Symmetry sectors of spinless fermions on the complete bipartite graph of 2 + 4 sites

The bonds ⟨ij⟩ are 1–3, 1–4, 1–5, 1–6, 2–3, 2–4, 2–5, 2–6. N fermions have H = Σ [V nᵢnⱼ − t(cᵢ†cⱼ + cⱼ†cᵢ)]. Enclose the lowest eigenvalue E₀, and find its symmetry, for
  (a) N = 4; t = 1; V = 3
  (b) N = 4; t = 1; V = −2
  (c) N = 4; t = 1; V = 2
  (d) N = 4; t = 1; V = 1

The distance from E₀ to the levels of any other sector is rounded down.

(a) Label each site by its occupation, and order the creation operators by site. A symmetry relabels them, and reordering gives a sign. Split the 15 states by their signs under the site swap (1 2)(3 4)(5 6), the site swap (1 2)(3 5)(4 6) and the site swap (1 2)(3 6)(4 5). In a sector, the amplitudes of a few configurations fix the rest, and each row below gives Hψ at one of them.

Sector (+ + +), on 101110, 001111: [[9, 1], [8, 0]]. Its characteristic polynomial is x² − 9x − 8. The lowest root is 9/2 − √113/2 ≈ −0.8151.

Sector (+ + −), on 111100, 111010, 101110: [[12, 0, −4], [0, 12, 4], [−1, 1, 9]]. Each diagonal entry, less the sizes of the rest of its row, gives the start of a Gershgorin disc: 8, 8, 7. So no level is below 7.

Sector (+ − +), on 111100, 111001, 101110: [[12, 0, −4], [0, 12, 4], [−1, 1, 9]]. Gershgorin's discs start at 8, 8, 7. So no level is below 7.

Sector (+ − −), on 101110: one level, 9.

Sector (− + +), on 111010, 111001, 101110: [[12, 0, 4], [0, 12, −4], [1, −1, 9]]. Gershgorin's discs start at 8, 8, 7. So no level is below 7.

Sector (− + −), on 101110: one level, 9.

Sector (− − +), on 101110: one level, 9.

Sector (− − −), on 101110: one level, 9.

So E₀ = 9/2 − √113/2 ≈ −0.8151, in sector (+ + +). Every level of the other sectors is at least 7.81 higher.

(b) Split the 15 states by their signs under the site swap (1 2)(3 4)(5 6), the site swap (1 2)(3 5)(4 6) and the site swap (1 2)(3 6)(4 5).

Sector (+ + +), on 101110, 001111: [[−6, 1], [8, 0]]. Gershgorin's discs start at −7, −8. So no level is below −8.

Sector (+ + −), on 111100, 111010, 101110: [[−8, 0, −4], [0, −8, 4], [−1, 1, −6]]. Its polynomial is x³ + 22x² + 152x + 320 = (x + 4)(x + 8)(x + 10). The lowest root is −10.

Sector (+ − +), on 111100, 111001, 101110: [[−8, 0, −4], [0, −8, 4], [−1, 1, −6]]. Its polynomial is that of (+ + −).

Sector (+ − −), on 101110: one level, −6.

Sector (− + +), on 111010, 111001, 101110: [[−8, 0, 4], [0, −8, −4], [1, −1, −6]]. Its polynomial is that of (+ + −).

Sector (− + −), on 101110: one level, −6.

Sector (− − +), on 101110: one level, −6.

Sector (− − −), on 101110: one level, −6.

So E₀ = −10, in sectors (+ + −), (+ − +) and (− + +). Every level of the other sectors is at least 2.00 higher. A bound from the fully symmetric sector alone would have been false.

(c) Split the 15 states by their signs under the site swap (1 2)(3 4)(5 6), the site swap (1 2)(3 5)(4 6) and the site swap (1 2)(3 6)(4 5).

Sector (+ + +), on 101110, 001111: [[6, 1], [8, 0]]. Its polynomial is x² − 6x − 8. The lowest root is 3 − √17 ≈ −1.1231.

Sector (+ + −), on 111100, 111010, 101110: [[8, 0, −4], [0, 8, 4], [−1, 1, 6]]. Gershgorin's discs start at 4, 4, 4. So no level is below 4.

Sector (+ − +), on 111100, 111001, 101110: [[8, 0, −4], [0, 8, 4], [−1, 1, 6]]. Gershgorin's discs start at 4, 4, 4. So no level is below 4.

Sector (+ − −), on 101110: one level, 6.

Sector (− + +), on 111010, 111001, 101110: [[8, 0, 4], [0, 8, −4], [1, −1, 6]]. Gershgorin's discs start at 4, 4, 4. So no level is below 4.

Sector (− + −), on 101110: one level, 6.

Sector (− − +), on 101110: one level, 6.

Sector (− − −), on 101110: one level, 6.

So E₀ = 3 − √17 ≈ −1.1231, in sector (+ + +). Every level of the other sectors is at least 5.12 higher.

(d) Split the 15 states by their signs under the site swap (1 2)(3 4)(5 6), the site swap (1 2)(3 5)(4 6) and the site swap (1 2)(3 6)(4 5).

Sector (+ + +), on 101110, 001111: [[3, 1], [8, 0]]. Its polynomial is x² − 3x − 8. The lowest root is 3/2 − √41/2 ≈ −1.7016.

Sector (+ + −), on 111100, 111010, 101110: [[4, 0, −4], [0, 4, 4], [−1, 1, 3]]. Gershgorin's discs start at 0, 0, 1. So no level is below 0.

Sector (+ − +), on 111100, 111001, 101110: [[4, 0, −4], [0, 4, 4], [−1, 1, 3]]. Gershgorin's discs start at 0, 0, 1. So no level is below 0.

Sector (+ − −), on 101110: one level, 3.

Sector (− + +), on 111010, 111001, 101110: [[4, 0, 4], [0, 4, −4], [1, −1, 3]]. Gershgorin's discs start at 0, 0, 1. So no level is below 0.

Sector (− + −), on 101110: one level, 3.

Sector (− − +), on 101110: one level, 3.

Sector (− − −), on 101110: one level, 3.

So E₀ = 3/2 − √41/2 ≈ −1.7016, in sector (+ + +). Every level of the other sectors is at least 1.70 higher.